A wire network of seven cells at flux 2/5 per square

· 1 1 2 ·
· 3 3 3 4
· 3 3 3 3
5 6 · · ·
7 6 · · ·

Equal digits mark the unit squares of one cell, and thin wires follow the cells' outlines. With f = 2/5 flux quanta per square, bound the lowest eigenvalue λ of (−i d/ds − a)², where a is the vector potential along a wire and junctions are Kirchhoff. In a superconductor, λ sets the Little–Parks shift of Tc.

Bounds are rounded outwards (lower ones down, upper ones up). Percentages come from the printed bounds.

From the picture's lower left corner, the junctions are at A(3, 5), B(1, 4), C(3, 4), D(4, 4), E(5, 3), F(1, 2), G(2, 2), H(0, 1), I(1, 1), J(1, 0). A ring of length P whose flux is δ from an integer costs at least (2πδ/P)². Share out each wire's kinetic energy among rings:

cells enclosed | wires | P | flux | level | share | share×level ≥
1 | AB AC BC | 6 | 4/5 | π²/225 | 1/2 | 0.0219
2 | AC AD CD | 4 | 2/5 | π²/25 | 1/2 | 0.1973
4 | DE DE′ | 4 | 2/5 | π²/25 | 1/2 | 0.1973
5 | FH FI HI | 4 | 2/5 | π²/25 | 1/2 | 0.1973
7 | HI HJ IJ | 4 | 2/5 | π²/25 | 1/2 | 0.1973
3, 6 | BC BF CD DE′ EG FI GJ IJ | 16 | 18/5 | π²/400 | 1/2 | 0.0123
5, 6, 7 | FG FH GJ HJ | 8 | 8/5 | π²/100 | 1/2 | 0.0493
1, 2, 3, 4 | AB AD BF DE EG FG | 14 | 22/5 | 4π²/1225 | 1/2 | 0.0161

No wire's shares may exceed 1 in all, and each wire collects share×level from every ring through it. The phase θ is for later.

wire | cells beside it | ℓ | θ = 2πf∫x dy | share used | cost per probability
AB | 1 | 3 | −4π/5 | 1 | 0.0219 + 0.0161 = 0.0380
AC | 1, 2 | 1 | −12π/5 | 1 | 0.0219 + 0.1973 = 0.2192
AD | 2 | 2 | −16π/5 | 1 | 0.1973 + 0.0161 = 0.2134
BC | 1, 3 | 2 | 0 | 1 | 0.0219 + 0.0123 = 0.0342
BF | 3 | 2 | −8π/5 | 1 | 0.0123 + 0.0161 = 0.0284
CD | 2, 3 | 1 | 0 | 1 | 0.1973 + 0.0123 = 0.2096
DE | 4 | 2 | −4π | 1 | 0.1973 + 0.0161 = 0.2134
DE′ | 3, 4 | 2 | −16π/5 | 1 | 0.1973 + 0.0123 = 0.2096
EG | 3 | 4 | −4π | 1 | 0.0123 + 0.0161 = 0.0284
FG | 3, 6 | 1 | 0 | 1 | 0.0493 + 0.0161 = 0.0654
FH | 5 | 2 | 0 | 1 | 0.1973 + 0.0493 = 0.2466
FI | 5, 6 | 1 | −4π/5 | 1 | 0.1973 + 0.0123 = 0.2096
GJ | 6 | 3 | −16π/5 | 1 | 0.0123 + 0.0493 = 0.0616
HI | 5, 7 | 1 | 0 | 1 | 0.1973 + 0.1973 = 0.3946
HJ | 7 | 2 | 0 | 1 | 0.1973 + 0.0493 = 0.2466
IJ | 6, 7 | 1 | −4π/5 | 1 | 0.1973 + 0.0123 = 0.2096

The cheapest wire bounds the whole, so λ ≥ 0.0284, set by BF and EG. From above, London's trial state has constant modulus. If its phase winds (1, 0, 3, 0, 0, 1, 0) times around the cells, its loop currents 2πj obey Kirchhoff's equations, with lengths as resistances and winding − flux as the source:

6j₁ − j₂ − 2j₃ = 1 − 4/5
−j₁ + 4j₂ − j₃ = −2/5
−2j₁ − j₂ + 12j₃ − 2j₄ − j₆ = 3 − 14/5
−2j₃ + 4j₄ = −2/5
4j₅ − j₆ − j₇ = −2/5
−j₃ − j₅ + 6j₆ − j₇ = 1 − 4/5
−j₅ − j₆ + 4j₇ = −2/5

Thus j ≈ (0.0144, −0.0983, −0.0076, −0.1038, −0.1380, −0.0139, −0.1380), and Σj×(right side) ≈ 0.1898. Times 4π², over the total length 30, this gives λ ≤ 0.2498. The windings (1, 0, 3, 0, 0, 1, 1) give the next-lowest value, 0.2655.

Solving on each wire gives an exact count. The levels below k² number Σ⌊kℓ/π⌋ plus the negative pivots of the Hermitian matrix with diagonal Σ cot kℓ and off-diagonals −Σexp(iθ)/sin kℓ.

Here every kℓ is below π, so only the pivots count.

k | pivots, A to J | count
0.3784 | 4.04, 2.28, 2.82, 3.54, 1.95, 5.43, 1.05, 3.69, 3.56, 0.00063 | 0
0.3785 | 4.04, 2.28, 2.81, 3.54, 1.95, 5.43, 1.05, 3.69, 3.55, −0.012 | 1

The count gives 0.143186 ≤ λ ≤ 0.143263. The rings reach 20% of that upper bound, and London's exceeds it by 74%.

The three methods at this and other fields:

flux f | rings' bound, best shares | λ | London's bound | windings
1/16 | 0.0175 | 0.0402 to 0.0403 | 0.0425 | (0, 0, 1, 0, 0, 0, 0)
1/8 | 0.0301 | 0.0630 to 0.0631 | 0.0723 | (0, 0, 1, 0, 0, 0, 0)
3/16 | 0.0512 | 0.121 to 0.122 | 0.168 | (0, 0, 2, 0, 0, 0, 0)
1/4 | 0.0485 | 0.136 to 0.137 | 0.180 | (1, 0, 2, 0, 0, 1, 0)
3/8 | 0.0356 | 0.147 to 0.148 | 0.225 | (1, 0, 3, 0, 0, 1, 0)
2/5 | 0.0303 | 0.143186 to 0.143263 | 0.250 | (1, 0, 3, 0, 0, 1, 0)
1/2 | 0.0557 | 0.135 to 0.136 | 0.301 | (1, 0, 4, 0, 0, 1, 1)